Stretching zero-point energy of 1,1-difluorocyclobutane

Consider the 6 bonds to hydrogen of 1,1-difluorocyclobutane (SMILES FC1(F)CCC1), in one puckered conformation, leaving out all other motion: 1 and 2 are C–H (1.099 Å, a = 1.93 Å⁻¹); 3 and 4 are C–H (1.099 Å, a = 1.94 Å⁻¹); 5 is C–H (1.099 Å, a = 1.94 Å⁻¹); 6 is C–H (1.099 Å, a = 1.94 Å⁻¹). With Δrᵢ a bond's extension and aᵢ its Morse parameter, let xᵢ = aᵢΔrᵢ ∈ ℝ, pᵢ = −i∂/∂xᵢ and yᵢ = 1 − exp(−xᵢ). Wilson's kinetic matrix and B3LYP/def2-SVP force constants, rounded and without couplings under 0.4%, give symmetric matrices g and f. In cm⁻¹, H = p·gp + y·fy, with

p·gp = 67.5(p₁² + p₂²) + 68.2(p₃² + p₄² + p₅² + p₆²) − 3.6(p₁p₃ + p₂p₄) − 3.4p₅p₆,
y·fy = 36200(y₁² + y₂²) + 35700(y₃² + y₄² + y₆²) + 35600y₅² + 460y₅y₆.

Bound its lowest eigenvalue E. All claims are about this model, not about experiment.

Bounds, including any figure marked "at least", are rounded outwards (lower ones down, upper ones up); within lower bounds, ε and d·η/2 are rounded up, and the bonds' energies down. The percentages below come from the printed numbers.

Uncoupled, each bond would be a Morse oscillator with energy √(gᵢᵢfᵢᵢ) − gᵢᵢ/4, in all 2·1546.2949 + 2·1543.3153 + 1541.1284 + 1543.3153 = 9263.6641. Since |2gᵢⱼpᵢpⱼ| ≤ ε(gᵢᵢpᵢ² + gⱼⱼpⱼ²) for ε = |gᵢⱼ|/√(gᵢᵢgⱼⱼ), and likewise for f, paying for the cross terms leaves the shares (0.973, 0.973, 0.973, 0.973, 0.975, 0.975) of the gᵢᵢ and (1, 1, 1, 1, 0.993, 0.993) of the fᵢᵢ. So E ≥ 2·1525.5 + 2·1522.56 + 1516.55 + 1518.71 = 9131.38, and with one quantum in bond 5 the next level is at least 12064.76.

Completing a square with any vector field F(x) gives p·gp ≥ div F − F·g⁻¹F. Take F = N(y − η) for a matrix N with diagonal d, so that div F = Σdᵢ(1 − yᵢ), and put η = f⁻¹d/2. What remains is a quadratic form, and

E ≥ tr N − d·η/2 whenever f − Nᵀg⁻¹N ⪰ 0.

For N = diag(1542.3, 1542.3, 1539.5, 1539.5, 1543.6, 1545.7) that matrix has the pivots 935, 935, 1.11, 1.11, 641, 2.26, and E ≥ 9252.9 − 99.30. The choice N = √(gf) makes the matrix vanish. Its trace is half the sum of the harmonic frequencies 3081.7, 3081.7, 3089.3, 3147.1, 3164.8, 3164.8, which before their rounding is at least 9364.6805. It has d = (1563.03, 1563.03, 1560.23, 1560.23, 1557.99, 1560.17) and η = (0.0216, 0.0216, 0.0219, 0.0219, 0.0217, 0.0217), whose unrounded values give d·η/2 ≤ 101.7112.

From above, take the product of exp(−bᵢ(1 − mᵢ)xᵢ + bᵢyᵢ), with b = (23.16, 23.16, 22.88, 22.88, 22.85, 22.88) and means ⟨y⟩ = m = (0.0216, 0.0216, 0.0219, 0.0219, 0.0217, 0.0217). Its energy is 4581.330 (kinetic) + 4580.739 (variances) + 101.814 (m·fm). Ritz's method multiplies it by polynomials in y. Each distance below is to the best opposite bound, 9262.976244 or 9262.976245, relative to the anharmonic correction 101.7112.

method | bound | distance | time
N diagonal | ≥ 9153.60 | 108% | 30 ms
N on bonds that meet (12 entries) | ≥ 9262.9693 | 0.0068% | 30 ms
N full (36 entries) | ≥ 9262.9693 | 0.0068% | 6 ms
degree 0 (1 function) | ≤ 9263.89 | 0.90% | 30 ms
degree 2 (28 functions) | ≤ 9262.990 | 0.014% | 30 ms
degree 4 (210 functions) | ≤ 9262.976258 | 1.4×10⁻⁵% | 50 ms
degree 6 (924 functions) | ≤ 9262.976245 | 9.8×10⁻⁷% | 60 ms

Temple's inequality, with the variance 0.0009589 at degree 6 and the next level's bound 12064.76, gives E ≥ 9262.976244. That beats the full N. So 9262.976244 ≤ E ≤ 9262.976245 for 1,1-difluorocyclobutane, and the uncoupled value is too high by at least 0.68.

Forcing some entries of N to zero, and maximizing its trace again, shows what the 5 kinds of pair with the largest |NᵢⱼNⱼᵢ| are worth; the loss is the fall in the lower bound. Couplings are relative to the geometric mean of the diagonal, and the correlation of the y's is the Ritz state's.

pairs | bonds | in g | in f | correlation | loss
(1,3) (2,4) | C–H, C–H | −0.027 | 0 | −0.013 | 81
(5,6) | C–H, C–H | −0.025 | 0.006 | −0.016 | 28
(3,4) | C–H, C–H | 0 | 0 | 0.000 | <0.3
(1,2) | C–H, C–H | 0 | 0 | 0.000 | <0.3
(1,4) (2,3) | C–H, C–H | 0 | 0 | 0.000 | <0.3

For other masses, recalculate the full N, and the Ritz value at degree 6 with b and m adapted to the new g. A deuteron on bond 1 makes g₁₁ = 36.37 and 8854.8562 ≤ E ≤ 8854.8637. A deuteron on bond 3 makes g₃₃ = 36.75 and 8855.7263 ≤ E ≤ 8855.7338. A deuteron on bond 5 makes g₅₅ = 36.75 and 8856.2512 ≤ E ≤ 8856.2586. A deuteron on bond 6 makes g₆₆ = 36.75 and 8855.6695 ≤ E ≤ 8855.6769. In this model deuterium therefore prefers bond 1 (C–H), by at least 0.80 cm⁻¹.

Gaps and ratios use the printed bounds unless stated. Intermediate decimals and uncertified values are each rounded from full precision. The final lower bound is from Temple's inequality.